Handy–Bessis bounds for the potential 0.5/r + r⁴ (three dimensions, ℓ = 3)

A particle in three dimensions has H = ½p² + V(r), with V = 0.5/r + r⁴ and ħ = m = 1. Its angular momentum is ℓ = 3. Bound the lowest level of this sector, E₀.

Bounds, including derived ones, are rounded outwards (lower ones down, upper ones up). Widths and widening factors come from the printed numbers.

The reduced radial function u obeys −0.5u″ + Uu = Eu, with U = 6r⁻² + 0.5r⁻¹ + r⁴, and vanishes at the origin like r⁴. The lowest state has no node, so μₜ = ∫rᵗ Gu dr, with G = r⁴, are the moments of a positive measure. For a test function Gh, (H − E)Gh = GR with
  R = −0.5h″ − 4r⁻¹h′ + (r⁴ + 0.5r⁻¹ − E)h.
At E = E₀, ∫GRu dr = 0. Taking h = rᵗ gives
  μₜ₊₄ − Eμₜ + 0.5μₜ₋₁ − 0.5t(t + 7)μₜ₋₂ = 0
With μ₀ = 1, in terms of E, μ₁, μ₋₁, μ₂ and μ₃,
  μ₄ = E − 0.5μ₋₁
  μ₅ = −0.5 + Eμ₁ + 4μ₋₁
  μ₆ = 9 − 0.5μ₁ + Eμ₂
  μ₇ = 15μ₁ − 0.5μ₂ + Eμ₃

Their Hankel matrix must be positive, also when weighted by r⁻¹. For instance,
  μ₂μ₄ − μ₃² = Eμ₂ − 0.5μ₂μ₋₁ − μ₃² ≥ 0
  μ₃μ₅ − μ₄² = −E² − 0.5μ₃ + Eμ₋₁ + Eμ₁μ₃ + 4μ₃μ₋₁ − 0.25μ₋₁² ≥ 0
Where that fails, some h has R > 0, which the integral above forbids at E₀. At E = 9,
  h = r⁴ − 10r³ + 38r² − 64.4r + 40.98
  h′ = 4r³ − 30r² + 76r − 64.4
  h″ = 12r² − 60r + 76
  R = r⁸ − 10r⁷ + 38r⁶ − 64.4r⁵ + 31.98r⁴ + 90.5r³ − 369r² + 748.6r − 743.02 + 278.09r⁻¹
R is positive for r > 0, with minimum 0.054 at r ≈ 1.18. As h > 0 too, the local energy E + R/h exceeds E, and E₀ > 9 (Barta).
At E = 9.96,
  h = r⁶ − 12r⁵ + 58r⁴ − 142r³ + 178.93r² − 99.32r + 10.879
  h′ = 6r⁵ − 60r⁴ + 232r³ − 426r² + 357.86r − 99.32
  h″ = 30r⁴ − 240r³ + 696r² − 852r + 357.86
  R = r¹⁰ − 12r⁹ + 58r⁸ − 142r⁷ + 168.97r⁶ + 20.7r⁵ − 611.801r⁴ + 1803.32r³ − 3129.1428r² + 3208.6922r − 1768.38484 + 402.7195r⁻¹
R is positive for r > 0, with minimum 0.0039 at r ≈ 1.46. Here h changes sign at r ≈ 0.142 and 2.15. Kept only where h < 0, so that hR < 0, the test function is a trial state of energy below E, so E₀ < 9.96.
The table has the best bounds found as more moments are used, each with an exactly checked h. Diagonalization guides the search for E. The interval's width is relative to the first excitation energy in this sector, E₁ − E₀ ≈ 6.66.

moments up to | matrix size | E₀ | width | seconds
r⁴ | 3 | ≥ 0.9 | — | 0.02
r⁶ | 4 | ≥ 7.8 | — | 0.02
r⁸ | 5 | [9.2, 14.0] | 0.72 | 0.03
r¹⁰ | 6 | [9.51, 9.92] | 0.062 | 0.03
r¹² | 7 | [9.805, 9.92] | 0.017 | 0.04
r¹⁴ | 8 | [9.807, 9.8273] | 0.0030 | 0.04
r¹⁶ | 9 | [9.8218, 9.8257] | 5.9×10⁻⁴ | 0.07
r²⁰ | 11 | [9.82289, 9.82303] | 2.1×10⁻⁵ | 0.1
r²⁴ | 13 | [9.8229486, 9.8229526] | 6.0×10⁻⁷ | 0.2
r²⁸ | 15 | [9.82295073, 9.82295086] | 2.0×10⁻⁸ | 0.3

With moments up to r¹⁰: leaving out the matrix weighted by r⁻¹ widens the interval to [4.5, 19.8], by a factor of 37. Any positive factor may multiply both the measure and the test function, which changes the recursion. With moments up to r¹⁰, and factors scaled to the diagonalized state's size:

factor | E₀ | width
exp(−1.5r) | [9.76, 10.13] | 0.056
exp(−4r) | [9.67, 9.98] | 0.047
exp(−10r) | [9.3, 12.7] | 0.51
exp(−0.6r²) | [9.808, 9.89] | 0.012
exp(−1.4r²) | [9.8203, 9.839] | 0.0028
exp(−4r²) | [−112.2, 12.0] | 19

With the factor exp(−1.4r²),
  R = −0.5h″ + (2.8r − 4r⁻¹)h′ + (r⁴ − 3.92r² + 12.6 + 0.5r⁻¹ − E)h
  μₜ₊₄ − 3.92μₜ₊₂ + [1.4(2t + 9) − E]μₜ + 0.5μₜ₋₁ − 0.5t(t + 7)μₜ₋₂ = 0
At E = 9.7,
  h = r⁴ − 7r³ + 15r² − 11r + 7.2
  h′ = 4r³ − 21r² + 30r − 11
  h″ = 12r² − 42r + 30
  R = r⁸ − 7r⁷ + 11.08r⁶ + 16.44r⁵ − 37.5r⁴ − 35.48r³ + 73.776r² + 49.8r − 119.62 + 47.6r⁻¹
R is positive for r > 0, with minimum 0.048 at r ≈ 0.925. Also h > 0, so E₀ > 9.7.
At E = 9.9,
  h = r⁴ − 3.6r² − 1.5r − 7
  h′ = 4r³ − 7.2r − 1.5
  h″ = 12r² − 7.2
  R = r⁸ − 7.52r⁶ − 1.5r⁵ + 21.012r⁴ + 6.38r³ − 24.44r² − 10.05r + 12.75 + 2.5r⁻¹
R is positive for r > 0, with minimum 0.039 at r ≈ 1.07. Here h changes sign at r ≈ 2.35, so E₀ < 9.9.

moments up to | E₀ with this factor | width | seconds
r⁴ | ≥ 9.1 | — | 0.03
r⁶ | [9.3, 10.28] | 0.15 | 0.04
r⁸ | [9.73, 9.88] | 0.023 | 0.05
r¹⁰ | [9.8203, 9.839] | 0.0028 | 0.06
r¹² | [9.8209, 9.82322] | 3.5×10⁻⁴ | 0.05
r¹⁴ | [9.82287, 9.82316] | 4.4×10⁻⁵ | 0.05
r¹⁶ | [9.822936, 9.822969] | 5.0×10⁻⁶ | 0.06
r²⁰ | [9.82295075, 9.82295127] | 7.8×10⁻⁸ | 0.1

Together, these bounds put E₀ in [9.82295075, 9.82295086].

Perturbation theory about the Coulomb potential −16/r, whose lowest state is r⁴ exp(−4r), multiplies that state by 1 + h₁ + h₂ + …, with
  h₁ = (10560r − 825r² − 440r³ − 240r⁴ − 128r⁵)/2560
  h₂ = (3793632975r² − 661419000r³ − 287504100r⁴ − 125219520r⁵ − 52191360r⁶ + 23500800r⁷ + 8432640r⁸ + 2621440r⁹ + 589824r¹⁰)/471859200
Its partial sums, of the terms as rounded, compare with the best bounds on E₀ as follows.

order | energy term | sum | (sum − nearer bound)/(E₁ − E₀)
0 and 1 | 5837/512 ≈ 11.40 | 11.40 | 0.24
2 | ≈ −4.30 | 7.10 | −0.41
3 | ≈ 24.94 | 32.04 | 3.3
4 | ≈ −542.91 | −510.87 | −78

Let E* be the lowest level for ℓ = 4. With test functions r⁵ exp(−1.4r²) h,
  R = −0.5h″ + (2.8r − 5r⁻¹)h′ + (r⁴ − 3.92r² + 15.4 + 0.5r⁻¹ − E)h
  μₜ₊₄ − 3.92μₜ₊₂ + [1.4(2t + 11) − E]μₜ + 0.5μₜ₋₁ − 0.5t(t + 9)μₜ₋₂ = 0
  μ₄ = −15.4 + E − 0.5μ₋₁ + 3.92μ₂
  μ₅ = −0.5 − 18.2μ₁ + Eμ₁ + 5μ₋₁ + 3.92μ₃
  μ₆ = (−61710 + 4900E − 625μ₁ − 2450μ₋₁ − 7042μ₂ + 1250Eμ₂)/1250
At E = 12.46,
  h = r⁴ − 6.4r³ + 13r² − 10r + 5.6
  h′ = 4r³ − 19.2r² + 26r − 10
  h″ = 12r² − 38.4r + 26
  R = r⁸ − 6.4r⁷ + 9.08r⁶ + 15.088r⁵ − 31.22r⁴ − 32.876r³ + 59.868r² + 64.3r − 131.536 + 52.8r⁻¹
R is positive for r > 0, with minimum 0.040 at r ≈ 1.60. Also h > 0, so E* > 12.46.
At E = 12.9,
  h = r² − 2.7r + 0.5
  h′ = 2r − 2.7
  h″ = 2
  R = r⁶ − 2.7r⁵ − 3.42r⁴ + 10.584r³ + 6.14r² − 13.81r − 11.1 + 13.75r⁻¹
R is positive for r > 0, with minimum 0.088 at r ≈ 1.17. Here h changes sign at r ≈ 0.200 and 2.50, so E* < 12.9.
Moments up to r²⁰ put E* in [12.54616230, 12.54616281], and E* − E₀ in [2.72321144, 2.72321206].